Lattice gas on the Shastry–Sutherland lattice, with a hard core, V₂, V₄ and V₅

The infinite Shastry–Sutherland lattice has sites (1,−2), (−2,−1), (2,1), (−1,2), repeated with periods (6,0) and (0,6), with metric R² = x² + y². Each site has an occupation n = 0 or 1, and H = Σ V nᵢnⱼ, counting each pair once, with couplings labelled by symmetry class. No two particles may form a pair of class 1.

class | R² | example | pairs per site
1 | 8 | (4,−1) to (2,1) | 1/2
2 | 10 | (2,1) to (−1,2) | 2
4 | 32 | (1,−2) to (5,2) | 1/2
5 | 34 | (1,−2) to (−4,1) | 2

Bound the least energy per site E₀ at each density θ from 0 to close packing, for (V₂, V₄, V₅) = (5, −3, −2), (8, −1, 1), (10, 2, 3), (3, 1, −1), (−6, 5, 5), (10, 3, 9) and (12, 9, 13).

With spatial averages θ = ⟨n⟩ and P = ⟨nᵢnⱼ⟩, the energy per site is E = 2V₂P₂ + (1/2)V₄P₄ + 2V₅P₅. An inequality that holds in every state of a small cluster can be averaged over all the cluster's symmetry images. That makes it a linear constraint on these moments in any configuration, periodic or not. Below, a, b, c, … are the values on a cluster's sites, in order, and brackets give the classes of their pairs. Coexisting domains of two structures attain the chord between their points (θ, E). Kanamori's method proves a chord to be E₀ by writing E minus the chord as a sum of nonnegative terms.

For (5, −3, −2), E = 10P₂ − (3/2)P₄ − 4P₅. A search of periodic cells suggests these structures, with moments (θ, P₂, P₄, P₅):
I: the empty lattice; (0, 0, 0, 0); E = 0
II: particles only where y ≡ 1, 5 mod 9 (12-site cell); (1/3, 0, 1/3, 1/6); E = −7/6
III: particles only where y ≡ 0, 3 mod 4 (8-site cell); (1/2, 1/4, 1/2, 1/4); E = 3/4

On the pair a (1,−2), b (5,2) [in class 4], L₁ = ⟨b(1−a)⟩ = θ − P₄ ≥ 0.
On the triangle a (4,−1), b (−1,2), c (1,4) [bc excluded; ab, ac in class 5], the integer N = b+c−a has ⟨N⟩ = θ and ⟨N²⟩ = 3θ − 4P₅, so N(N−1) ≥ 0 gives L₂ = θ − 2P₅ ≥ 0.
Chord I–II is exact, as E + (7/2)θ = (3/2)L₁ + 2L₂ + 10P₂ ≥ 0.
On (2,1), (−1,2), (1,4) [bc excluded; ab, ac in 2], (a+b+c−1)(a+b+c−2) ≥ 0 gives L₃ = 1 − 3θ + 2P₂ ≥ 0.
Chord II–III is exact, as E − ((23/2)θ − 5) = (3/2)L₁ + 2L₂ + 5L₃ ≥ 0.
On (4,−1), (2,1) [excluded], L₄ = ⟨(1−a)(1−b)⟩ = 1 − 2θ ≥ 0.
Also 1/2 − θ = (1/2)L₄, so III is close-packed.

So at chemical potential μ the ground state has θ = 1/3 for −7/2 < μ < 23/2. A linear program at fixed θ also bounds E₀, starting from the range that the one-site moment leaves each term alone (Fréchet's inequalities). The table gives its bound at the θ of II and III as larger clusters are admitted, and the worst gap there, relative to |E| = 7/6 of II.

θ | 1/3 | 1/2 | gap
each term alone (Fréchet) | −11/6 | −11/4 | 300%
plus L on ≤ 2 sites | −11/6 | −11/4 | 300%
plus L on ≤ 3 sites | −7/6 | 3/4 | 0

For (8, −1, 1), E = 16P₂ − (1/2)P₄ + 2P₅. The candidates are:
I: θ = 0, E = 0
IV: particles only where y ≡ 0 mod 4 (8-site cell); (1/4, 0, 1/4, 0); E = −1/8
II: θ = 1/3, E = 1/6
III: θ = 1/2, E = 17/4

Chord I–IV is exact, as E + (1/2)θ = (1/2)L₁ + 16P₂ + 2P₅ ≥ 0.
On a (4,−1), b (2,1), c (−1,2), d (1,4) [ab, cd excluded; bc, bd in 2; ac, ad in 5], N = a+b+c+d has ⟨N⟩ = 4θ and ⟨N²⟩ = 4θ + 4P₂ + 4P₅, so (N−1)(N−2) ≥ 0 gives L₅ = 1 − 4θ + 2P₂ + 2P₅ ≥ 0.
Chord IV–II is exact, as E − ((7/2)θ − 1) = (1/2)L₁ + L₅ + 14P₂ ≥ 0.
Chord II–III is exact, as E − ((49/2)θ − 8) = (1/2)L₁ + 7L₂ + 8L₅ ≥ 0.
So θ = 1/4 for −1/2 < μ < 7/2 and θ = 1/3 for 7/2 < μ < 49/2. At θ = 1/2 the linear program's bound, with Fréchet's inequalities always kept, drops from 17/4 to 15/4 without L₅. No other single L matters there.

For (10, 2, 3), E = 20P₂ + P₄ + 6P₅. The candidates are:
I: θ = 0, E = 0
V: particles only where x − y ≡ 1 mod 3 (4-site cell); (1/4, 0, 0, 0); E = 0
II: θ = 1/3, E = 4/3
VI: particles only where y ≡ 1 mod 3 (4-site cell); (1/2, 1/4, 0, 1/4); E = 13/2

Chord I–V is exact, as E = 20P₂ + P₄ + 6P₅ ≥ 0.
On the rhombus a (1,−2), b (4,−1), c (2,1), d (5,2) [bc excluded; ab, ac, bd, cd in 2; ad in 4], N = a+b+c+d has ⟨N⟩ = 4θ and ⟨N²⟩ = 4θ + 8P₂ + 2P₄, so (N−1)(N−2) ≥ 0 gives L₆ = 1 − 4θ + 4P₂ + P₄ ≥ 0.
Chord V–II is exact, as E − (16θ − 4) = 3L₅ + L₆ + 10P₂ ≥ 0.
Chord II–VI is exact, as E − (31θ − 9) = 5L₂ + 8L₅ + L₆ ≥ 0.
So θ = 1/4 for 0 < μ < 16 and θ = 1/3 for 16 < μ < 31. At θ = 1/2 the linear program's bound drops from 13/2 to 5 without L₅. No other single L matters there.

For (3, 1, −1), E = 6P₂ + (1/2)P₄ − 2P₅. The candidates are:
I: θ = 0, E = 0
VII: particles only where y ≡ 4, 11 mod 12 (8-site cell); (1/4, 0, 0, 1/8); E = −1/4
II: θ = 1/3, E = −1/6
VI: θ = 1/2, E = 1

Chord I–VII is exact, as E + θ = L₂ + 6P₂ + (1/2)P₄ ≥ 0.
Chord VII–II is exact, as E − (θ − 1/2) = L₂ + (1/2)L₆ + 4P₂ ≥ 0.
Chord II–VI is exact, as E − (7θ − 5/2) = L₂ + 2L₃ + (1/2)L₆ ≥ 0.
So θ = 1/4 for −1 < μ < 1 and θ = 1/3 for 1 < μ < 7. At θ = 1/2 the linear program's bound drops from 1 to 1/2 without L₂. No other single L matters there.

For (−6, 5, 5), E = −12P₂ + (5/2)P₄ + 10P₅. The candidates are:
I: θ = 0, E = 0
VIII: particles only where y ≡ 1, 2 mod 9 (12-site cell); (1/3, 1/6, 0, 0); E = −2
VI: θ = 1/2, E = −1/2

On the sites of L₃, (b+c−a)(b+c−a−1) ≥ 0 gives L₇ = θ − 2P₂ ≥ 0.
Chord I–VIII is exact, as E + 6θ = 6L₇ + (5/2)P₄ + 10P₅ ≥ 0.
Chord VIII–VI is exact, as E − (9θ − 5) = 5L₅ + 11L₇ + (5/2)P₄ ≥ 0.
So θ = 1/3 for −6 < μ < 9. At θ = 1/3 the linear program's bound drops from −2 to −4 without L₇. No other single L matters there.

For (10, 3, 9), E = 20P₂ + (3/2)P₄ + 18P₅. The candidates are:
I: θ = 0, E = 0
V: θ = 1/4, E = 0
VI: θ = 1/2, E = 19/2

Chord I–V is exact, as E = 20P₂ + (3/2)P₄ + 18P₅ ≥ 0.
Chord V–VI is exact, as E − (38θ − 19/2) = 9L₅ + (1/2)L₆ + P₄ ≥ 0.
So θ = 1/4 for 0 < μ < 38. At θ = 1/2 the linear program's bound drops from 19/2 to 5 without L₅. No other single L matters there.

For (12, 9, 13), E = 24P₂ + (9/2)P₄ + 26P₅. The candidates are:
I: θ = 0, E = 0
V: θ = 1/4, E = 0
VIII: θ = 1/3, E = 4
VI: θ = 1/2, E = 25/2

Chord I–V is exact, as E = 24P₂ + (9/2)P₄ + 26P₅ ≥ 0.
Chord V–VIII is exact, as E − (48θ − 12) = 12L₅ + (9/2)P₄ + 2P₅ ≥ 0.
Chord VIII–VI is exact, as E − (51θ − 13) = 13L₅ + L₇ + (9/2)P₄ ≥ 0.
So θ = 1/4 for 0 < μ < 48 and θ = 1/3 for 48 < μ < 51. At θ = 1/2 the linear program's bound drops from 25/2 to 6 without L₅ and 12 without L₇. No other single L matters there.

The searches whose results were kept took 0.6 s.